A one-dimensional cluster A₃B with contact forces

The real line holds three bosons A of mass 3 and one particle B of mass 1. H = Σpᵢ²/2mᵢ + Σgᵢⱼδ(xᵢ − xⱼ) over six pairs (ħ = 1), where g(AA) = −1 and g(AB) = −2. Is A₃B stable, and where is the bottom E of its spectrum?

Decimal bounds, including those on the margin of stability, are rounded outwards (lower ones down, upper ones up). Percentages come from the printed bounds.

A pair of reduced mass μ has the cusp exp(−κ|x|), with κ = −μg: κ(AA) = 1 × 3/2 = 3/2 and κ(AB) = 2 × 3/4 = 3/2. So A₂ is bound at −½ × 3/2 × 1 = −3/4 and AB is bound at −½ × 3/2 × 2 = −3/2.

Hall–Post: the internal kinetic energy is the sum of the pairs' relative ones with weights (mᵢ + mⱼ)/10, and each weight divides that pair's energy. That gives E ≥ −3 × (3/4)/(3/5) − 3 × (3/2)/(2/5) = −15.

Barta: E is at least the least Hψ/ψ of any positive ψ. The product ψ of the six cusps cancels every δ, and decays in each gap at the rate a = Σκ of the pairs spanning it. With vᵢ = −∂ᵢ ln ψ/mᵢ, the two orderings up to reflection have
ordering | a | v | Hψ/ψ = −Σ½mv² | probability
AAAB | 9/2, 6, 9/2 | −3/2, −1/2, 1/2, 9/2 | −27/8 − 3/8 − 3/8 − 81/8 = −57/4 | 1/2
AABA | 9/2, 6, 9/2 | −3/2, −1/2, 3/2, 3/2 | −27/8 − 3/8 − 9/8 − 27/8 = −33/4 | 1/2
The least value, in AAAB, proves E ≥ −57/4 = −14.2500. The probabilities go as 1/Πa, and averaging gives E ≤ −45/4 = −11.2500.

The v need not be a gradient. Squaring ∂ᵢ + mᵢvᵢ proves E ≥ −max Σ½mv² whenever the separation speeds of two neighbours, before and after their exchange, add up to at least −2g: 2 for AA and 4 for AB. The optimum rounds to this, with v reversed and negated in mirror images.
ordering | v | Σ½mv²
AAAB | −1.44, −0.44, 0.56, 3.92 | 11.5544
AABA | −1.69, −0.69, 1.31, 1.95 | 11.5601
In AAAB, for instance, AA has 2 × 1 = 2 and AB has 3.36 + 0.64 = 4 with AABA. Hence E ≥ −11.5601.

For an upper bound, let the rate in a gap depend freely on the two groups that it separates: a = 4.9 for A–A₂B, 4.1 for B–A₃ and 6.2 for A₂–AB.
ordering | probability | v | Σ½mv² | contacts Σga
AAAB | 0.5444 | −49/30, −13/30, 0.7, 4.1 | 13.42 | −4.9 − 6.2 − 8.2 = −19.3
AABA | 0.4556 | −49/30, −13/30, 1.3, 49/30 | 9.130 | −4.9 − 12.4 − 9.8 = −27.1
The unrounded entries give E ≤ −11.3858, and sums of 3, 8 and 24 such functions, with identical particles told apart and then symmetrized, give −11.4178, −11.4337 and −11.4367 (1.1 s).

Against E ≤ −11.4367, relative gaps are 31% for Hall–Post, 25% for Barta and 1.0% for the unrounded v, whose bound is −11.5567 (10 ms). Uncertified, the optimum's multipliers (and the trial state) give probability 0.598 (0.561) to AAAB and 0.402 (0.439) to AABA, while ⟨δ⟩ is 2.66 (2.73) for AA and 2.52 (2.45) for AB.

The same bound on the fragments gives thresholds of at least −5.1208 for A + A₂B, −3 for B + A₃ and −9/4 for A₂ + AB. So A₃B is stable, by at least 6.3159, or about 55% of |E|.